Barta's bound for the XY model on a sawtooth ring of 7 triangles

For 14 spins 1/2, H = Σ (−SᵢˣSⱼˣ − SᵢʸSⱼʸ) over 21 bonds: the path 1–2–…–14, 1–3, 1–13, 1–14, 3–5, 5–7, 7–9, 9–11, 11–13. Bound the lowest energy E with total Sᶻ = 0, and the step from E to the lowest energy with Sᶻ = 1.

Bounds are rounded outwards (lower ones down, upper ones up) unless marked “about”, and the stars' minima are rounded down. Errors and the step's range come from the printed bounds.

Every exchange element is −1/2, though the graph has odd loops, so E ≥ min Hψ/ψ for any ψ > 0 on the 3432 configurations with 7 spins down. If a counts antiparallel bonds, ψ = 1 has Hψ/ψ = −0.5a. As a is at most 14 and averages 21×2×7×7/(14×13) = 147/13, −7 ≤ E ≤ −5.653.

Take ψ = tᵃ with t = 1. Exchanging an antiparallel bond's spins adds −½t^(the change in a) to the diagonal energy. The worst configuration at each a:
a | configurations | down spins of the worst | Hψ/ψ
14 | 786 | {1,2,4,5,6,8,11} | −½(5 + 8t⁻² + t⁻⁴) ≥ −7.000
12 | 1260 | {1,2,4,5,6,8,9} | −½(2t² + 2 + 6t⁻² + 2t⁻⁴) ≥ −6.000
10 | 910 | {1,2,3,4,6,7,9} | −½(t⁴ + 2t² + 3 + 4t⁻²) ≥ −5.000
8 | 378 | {1,2,3,4,6,7,8} | −½(t⁴ + 3t² + 1 + 3t⁻²) ≥ −4.000
6 | 84 | {1…6,8} | −½(t⁴ + 3t² + 1 + t⁻²) ≥ −3.000
4 | 14 | {1…7} | −½(2t⁴ + 2t²) ≥ −2.000
So E ≥ −7.000. No other t does better.

For comparison, a star of d bonds with Sᶻ = m has its lowest level at −Δ/4 − ½√((d+1)²/4 + (Δ² − 1)m²) if |m| ≤ (d − 1)/2, where Δ = 0 is the zz coupling. Its polarized states, at Δd/4, lie higher. H is half the sum of the stars of 2 and 4 bonds around every site, with the minima −½√(1.5² − 1×0.5²) and −½√(2.5² − 1×0.5²), so E ≥ ½(−7×0.708 − 7×1.225) = −6.7655.

The eigenvector certifies −6.16341 ≤ E ≤ −6.16340. Barta's and Rayleigh's bounds, each optimized, with parameters counted after symmetry and errors relative to that upper end:
  tᵃ (1 parameter): −7.000 (14%) and −6.083 (1.3%)
  a factor per bond (2 parameters): −6.473 (5.0%) and −6.104 (0.96%)
  + pairs at distance 2 (5 parameters): −6.324 (2.6%) and −6.1566 (0.11%)
  + all pairs (8 parameters): −6.217 (0.87%) and −6.16284 (0.0091%)
Rayleigh's best t is about 1.245, and at its unrounded value Barta's bound is about −7.2.

With 6 spins down, such functions give [−6.111, −6.05121]. So by them alone the step lies between −6.111 + 6.16284 = 0.05184 and −6.05121 + 6.217 = 0.16579. That sector's eigenvector certifies [−6.05182, −6.05181], and the two eigenvectors narrow the difference to [0.11158, 0.1116].